Which solvable potential comes closest to a potential that changes its power?

In the continuum in three dimensions, H = −∇² + V(r) (ħ = 1, mass ½), with V(r) = 0.5√(1 + r⁴). With n radial nodes, bound the levels (n = 0, ℓ = 0), (n = 1, ℓ = 0), (n = 1, ℓ = 1) and (n = 2, ℓ = 0) by pointwise comparison with solvable potentials. Errors, in brackets, are relative to the kinetic energy.

Bounds are rounded outwards (lower ones down, upper ones up). Errors and the gap come from the printed numbers.

Let U be V plus the centrifugal term. If U − W ≥ c everywhere, min–max puts each level above c plus W's level, and U − W ≤ c puts it below. Each c is proved in interval arithmetic, for rounded parameters. Only some of the forms tried are listed. On each side the last is the best, leaving aside any that barely improves on a simpler one. Errors are measured from the middle of the node count's interval.

For n = 0, ℓ = 0, U = 0.5√(1 + r⁴), and a validated node count gives 2.2862 < E < 2.2863, with a kinetic energy near 1.01.
- The oscillator form, W = s(s − 1)/r² + b²r², has the level b(4n + 2s + 1). With s = 1 and b = 0.676: W = 0.456976r² and U − W ≥ 0.2029, tightest at r ≈ 1.5. Adding 0.676·3 ≈ 2.0280 gives E ≥ 2.230 (5.6%).
- From below, the search found no gain from moving s away from 1 in the oscillator form.
- Oscillator, with s = 1 and b = 0.708: W = 0.501264r² and U − W ≤ 0.5, tightest at r = 0. Adding 0.708·3 ≈ 2.124 gives E ≤ 2.63 (34%).
- Pseudoharmonic, with s = 1.12 and b = 0.708: W = 0.1344/r² + 0.501264r² and U − W ≤ 0.0723, tightest at r ≈ 0.95. Adding 0.708·3.24 ≈ 2.2939 gives E ≤ 2.367 (8.0%).
The gap is 14%. This is how far the two best curves lie from U:
r | 0.38 | 0.78 | 1.3 | 2 | 2.7
probability inside r | 2% | 15% | 48% | 86% | 98%
oscillator, below | 0.236 | 0.104 | 0.007 | 0.031 | 0.145
pseudoharmonic, above | 0.570 | 0.013 | 0.017 | 0.049 | 0.066

For n = 1, ℓ = 0, U = 0.5√(1 + r⁴), and a validated node count gives 5.0710 < E < 5.0711, with a kinetic energy near 2.44.
- Oscillator, with s = 1 and b = 0.7: W = 0.49r² and U − W ≥ 0.0994, tightest at r ≈ 2.2. Adding 0.7·7 ≈ 4.9000 gives E ≥ 4.999 (3.0%).
- Oscillator, with s = 1 and b = 0.708: W = 0.501264r² and U − W ≤ 0.5, tightest at r = 0. Adding 0.708·7 ≈ 4.956 gives E ≤ 5.46 (16%).
- Pseudoharmonic, with s = 1.12 and b = 0.708: W = 0.1344/r² + 0.501264r² and U − W ≤ 0.073, tightest at r ≈ 0.95. Adding 0.708·7.24 ≈ 5.126 gives E ≤ 5.20 (5.3%).

For n = 1, ℓ = 1, U = 0.5√(1 + r⁴) + 2/r², and a validated node count gives 6.4503 < E < 6.4504, with a kinetic energy near 3.15.
- The Coulomb form, W = s(s − 1)/r² − b/r, has the level −b²/(2n + 2s)². With s = 2 and b = 8.72: W = 2/r² − 8.72/r and U − W ≥ 6.412, tightest at r ≈ 2.1. Adding −(8.72/6)² ≈ −2.1122 gives E ≥ 4.29 (69%).
- Oscillator, with s = 2 and b = 0.703: W = 2/r² + 0.494209r² and U − W ≥ 0.0758, tightest at r ≈ 2.6. Adding 0.703·9 ≈ 6.3270 gives E ≥ 6.402 (1.5%).
- Oscillator, with s = 2 and b = 0.708: W = 2/r² + 0.501264r² and U − W ≤ 0.5, tightest at r = 0. Adding 0.708·9 ≈ 6.372 gives E ≤ 6.88 (14%).
- Pseudoharmonic, with s = 2.07 and b = 0.708: W = 2.2149/r² + 0.501264r² and U − W ≤ 0.0081, tightest at r ≈ 1.4. Adding 0.708·9.14 ≈ 6.4711 gives E ≤ 6.480 (0.94%).

For n = 2, ℓ = 0, U = 0.5√(1 + r⁴), and a validated node count gives 7.8770 < E < 7.8771, with a kinetic energy near 3.86.
- Oscillator, with s = 1 and b = 0.704: W = 0.495616r² and U − W ≥ 0.066, tightest at r ≈ 2.7. Adding 0.704·11 ≈ 7.7440 gives E ≥ 7.810 (1.7%).
- Oscillator, with s = 1 and b = 0.708: W = 0.501264r² and U − W ≤ 0.5, tightest at r = 0. Adding 0.708·11 ≈ 7.788 gives E ≤ 8.29 (11%).
- Pseudoharmonic, with s = 1.12 and b = 0.708: W = 0.1344/r² + 0.501264r² and U − W ≤ 0.073, tightest at r ≈ 0.95. Adding 0.708·11.24 ≈ 7.958 gives E ≤ 8.04 (4.2%).

By these comparisons, the step from (n = 1, ℓ = 1) up to (n = 2, ℓ = 0) is between 1.33 and 1.64, which proves their order.